Anisotropic three-photon Rabi model with a Kerr term: which of two sectors lies lower

A doublet (σz = ±1, σ₊ = σ₋† = |↑⟩⟨↓|) couples to an untruncated oscillator a. In units of a's quantum,
H = a†a + 0.25σz + 0.5a†²a² + 0.1(a³σ₊ + a†³σ₋) + 0.05(a†³σ₊ + a³σ₋).
E₁ is the lowest energy among the states that H connects to |1,↓⟩ (one quantum), and E₂ the same for |1,↑⟩. Enclose E₂ − E₁.

Bounds are rounded outwards (lower ones down, upper ones up), and pivots are rounded down. Gaps come from the printed numbers.

First sector. a³σ₊ annihilates |1,↓⟩, and a†³σ₊ and a†³σ₋ alternately generate |1,↓⟩, |4,↑⟩, |7,↓⟩, |10,↑⟩, |13,↓⟩, …. In this chain d(n) = ⟨n|H|n⟩ and β(n) = ⟨n−1|H|n⟩², counting sites from 0.
|6j+1,↓⟩: d(2j) = (6j+1) − 0.25 + 0.5(6j+1)(6j) = 18j² + 9j + 0.75, β(2j) = 0.01(6j+1)(6j)(6j−1).
|6j+4,↑⟩: d(2j+1) = (6j+4) + 0.25 + 0.5(6j+4)(6j+3) = 18j² + 27j + 10.25, β(2j+1) = 0.0025(6j+4)(6j+3)(6j+2).
Thus d = 0.75, 10.25, 27.75, 55.25, 90.75, 136.25, 189.75, 253.25, … and β = 0, 0.06, 2.1, 1.8, 17.16, 8.4, 58.14, 23.1, ….

Second sector. a³σ₋ annihilates |1,↑⟩, and a†³σ₋ and a†³σ₊ alternately generate |1,↑⟩, |4,↓⟩, |7,↑⟩, |10,↓⟩, |13,↑⟩, ….
|6j+1,↑⟩: d(2j) = (6j+1) + 0.25 + 0.5(6j+1)(6j) = 18j² + 9j + 1.25, β(2j) = 0.0025(6j+1)(6j)(6j−1).
|6j+4,↓⟩: d(2j+1) = (6j+4) − 0.25 + 0.5(6j+4)(6j+3) = 18j² + 27j + 9.75, β(2j+1) = 0.01(6j+4)(6j+3)(6j+2).
Thus d = 1.25, 9.75, 28.25, 54.75, 91.25, 135.75, 190.25, 252.75, … and β = 0, 0.24, 0.525, 7.2, 4.29, 33.6, 14.535, 92.4, ….

In the first sector, ψ = (50, −1) has Σψ² = 2501 and Σdψ² = 1875 + 10.25 = 1885.25, and the links subtract 2(50√0.06) ≥ 24.4, so ⟨H⟩ ≤ (1885.25 − 24.4)/2501 ≤ 0.745. For any weight q > 0, a link can lower the energy by at most qψ(n)² + (β/q)ψ(n−1)², by a completed square. So H ≥ diag R, with R(n) = d(n) − q(n) − β(n+1)/q(n+1) and q(0) = 0. In the second sector, q(2j) = 0.5(6j+1)(6j) and q(2j+1) = 0.5(6j+4)(6j+3) give
R(2j) = 18j² + 9j + 1.25 − 0.5(6j+1)(6j) − 0.02(6j+2) = 5.88j + 1.21,
R(2j+1) = 18j² + 27j + 9.75 − 0.5(6j+4)(6j+3) − 0.005(6j+5) = 5.97j + 3.725.
Beyond site 3, R(n) ≥ R(4) = 12.97 ≥ x = 1.22, so there the pivots of H − x, eliminated inwards by p(n) = d(n) − x − β(n+1)/p(n+1), are at least q(n). From q(4) = 78, rounding down:
p(3): 53.53 − 4.29/78 → 53.475
p(2): 27.03 − 7.2/53.475 → 26.895
p(1): 8.53 − 0.525/26.895 → 8.51
p(0): 0.03 − 0.24/8.51 → 0.001
All are positive, so E₂ ≥ 1.22 > 0.745 ≥ E₁.

Conversely, for E₂, ψ = (20, −1) has Σψ² = 401 and Σdψ² = 500 + 9.75 = 509.75, and the links subtract 2(20√0.24) ≥ 19.59, so ⟨H⟩ ≤ (509.75 − 19.59)/401 ≤ 1.223. For E₁, q(2j) = 0.5(6j+1)(6j) and q(2j+1) = 0.5(6j+4)(6j+3) give
R(2j) = 18j² + 9j + 0.75 − 0.5(6j+1)(6j) − 0.005(6j+2) = 5.97j + 0.74,
R(2j+1) = 18j² + 27j + 10.25 − 0.5(6j+4)(6j+3) − 0.02(6j+5) = 5.88j + 4.15.
Beyond site 3, R(n) ≥ R(4) = 12.68 ≥ x = 0.742, and from q(4) = 78:
p(3): 54.508 − 17.16/78 → 54.288
p(2): 27.008 − 1.8/54.288 → 26.974
p(1): 9.508 − 2.1/26.974 → 9.43
p(0): 0.008 − 0.06/9.43 → 0.001
Hence 0.475 ≤ E₂ − E₁ ≤ 1.223 − 0.742 = 0.481.

With more digits, and the two gaps' sum relative to the splitting of about 0.478:
last site kept | E₁ | E₂ | both gaps/splitting | decided | time
1 | [0.743621, 0.743689] | [1.221775, 1.221858] | 3.2e-4 | yes | 10 ms
2 | [0.743636307, 0.743636386] | [1.22179346, 1.22179385] | 9.8e-7 | yes | 10 ms
3 | [0.7436363212, 0.7436363216] | [1.2217935264, 1.2217935269] | 1.9e-9 | yes | 10 ms
So 0.4781572048 ≤ E₂ − E₁ ≤ 0.4781572057 from the last row, against 0.5 without the coupling. The last row's upper states have ⟨a†a⟩ ≈ 1.00 and ⟨σz⟩ ≈ −0.999, against ⟨a†a⟩ ≈ 1.01 and ⟨σz⟩ ≈ 0.993 (uncertified).

With the couplings scaled by λ:
λ | E₂ − E₁
0.25 | [0.498, 0.499]
0.5 | [0.494, 0.495]
0.75 | [0.487, 0.488]
1 | [0.478, 0.479]
1.25 | [0.465, 0.466]
1.5 | [0.451, 0.452]
2 | [0.413, 0.414]